A strict-correlation bound on the ground state of three electrons hopping on 7 sites of a square lattice

A finite lattice model has three spin-polarized electrons, at most one per site. The sites are A (0,0), B (1,0), C (2,0), D (1,1), E (2,1), F (2,2), G (3,2):

  A B C
    D E
      F G

The Coulomb pair energy 100/r is rounded to w = 100, 71, 50, 45, 35, 28 at squared distances r² = 1, 2, 4, 5, 8, 13. A trap 30r² around E gives the rounded site energies v = A 150, B 60, C 30, D 30, E 0, F 30, G 60. With n_i counting the particles on site i, the Hamiltonian is Ĥ = T + Σ v_i n_i + W, where W is the total repulsion and T hops with amplitude −t = −30 along the bonds AB, BC, BD, CE, DE, EF, FG. E₀ is its lowest eigenvalue.

Bounds are rounded outwards (lower ones down, upper ones up). Gaps come from the printed numbers.

The pair energies are
    B   C   D   E   F   G
A 100  50  71  45  35  28
B     100 100  71  45  35
C          71 100  50  45
D             100  71  45
E                 100  71
F                     100

Upper bounds. Without hopping, the best configuration (list of occupied sites) is CDG, with repulsion 71 + 45 + 45 = 161 and site energy 120, so E₀ ≤ 281. A trial vector from diagonalizing 35 states gives E₀ ≤ 201.49, with ⟨n⟩ = A 0.01, B 0.19, C 0.84, D 0.78, E 0.23, F 0.51, G 0.45 (rounding makes them total 3.01). Gaps are relative to the 79.51 that hopping gains.

Lower bounds. For any potential u, Ĥ = (T + Σ (v_i + u_i) n_i) + (W − Σ u_i n_i). The first part describes free fermions, and is at least the sum of its lowest filled levels, which are rounded down here. The second is classical, and is at least its minimum over the 35 configurations.
1. Take u = 0. The filled levels sum to −45.05 + 6.06 + 30.00 = −8.99. The classical minimum is 123, at ACG. So E₀ ≥ 114.01 (gap 110%).
2. Take u = −v, which leaves bare hopping. The filled levels sum to −67.92 − 38.38 − 14.65 = −120.95. The classical minimum is 161 + 120 = 281, at CDG. So E₀ ≥ 160.05 (gap 52%).
3. Take the mean field of the trial occupations, Σ_{j≠i} w_ij ⟨n_j⟩, rounded and shifted: u = (13, 74, 0, 15, 115, 30, 3). The filled levels sum to 2.10 + 28.96 + 39.06 = 70.12. The classical minimum is 177 − 192 = −15, at BEG. So E₀ ≥ 55.12 (gap 184%).
4. Maximize over u, which is Kohn–Sham theory with the strictly correlated functional, and round: u = (0, 38, 51, 57, 86, 53, 22). The filled levels sum to 20.22 + 49.96 + 83.99 = 154.17. The classical minimum is 135 − 104 = 31, at ACF (tied with BEG, CDF and CDG). So E₀ ≥ 185.17 (gap 21%).

Before u is rounded, mixtures of the free ground states and of the classical minima share one density, A 0.06, B 0.46, C 0.54, D 0.49, E 0.46, F 0.50, G 0.50 (uncertified; rounding makes them total 3.01). The gap of 16.32 has two sources: the trial vector lies 3.45 above step 4's sum of levels and 12.87 above its classical minimum. Eight of the vector's likeliest configurations are
configuration | repulsion W | Σu | W − Σu above its minimum | probability
CDF | 71 + 50 + 71 = 192 | 161 | 0 | 0.321
CDG | 71 + 45 + 45 = 161 | 130 | 0 | 0.268
BCF | 100 + 45 + 50 = 195 | 142 | 22 | 0.069
DEG | 100 + 45 + 71 = 216 | 165 | 20 | 0.055
BCG | 100 + 35 + 45 = 180 | 111 | 38 | 0.043
CEG | 100 + 45 + 71 = 216 | 159 | 26 | 0.043
CEF | 100 + 50 + 100 = 250 | 190 | 29 | 0.041
DEF | 100 + 71 + 100 = 271 | 196 | 44 | 0.038

Changing the hopping, with u optimized anew and each gap relative to that hopping's gain:
t | E₀ ≥, with u = 0 | E₀ ≥, best u | E₀ ≤ | gap
2 | 182.4 | 277.59 | 278.96 | 67%
5 | 179.4 | 268.89 | 273.65 | 65%
20 | 144.4 | 219.92 | 232.97 | 27%
30 | 114.0 | 185.17 | 201.49 | 21%
50 | 48.6 | 111.39 | 128.49 | 11%
200 | −529.7 | −480.04 | −466.09 | 1.9%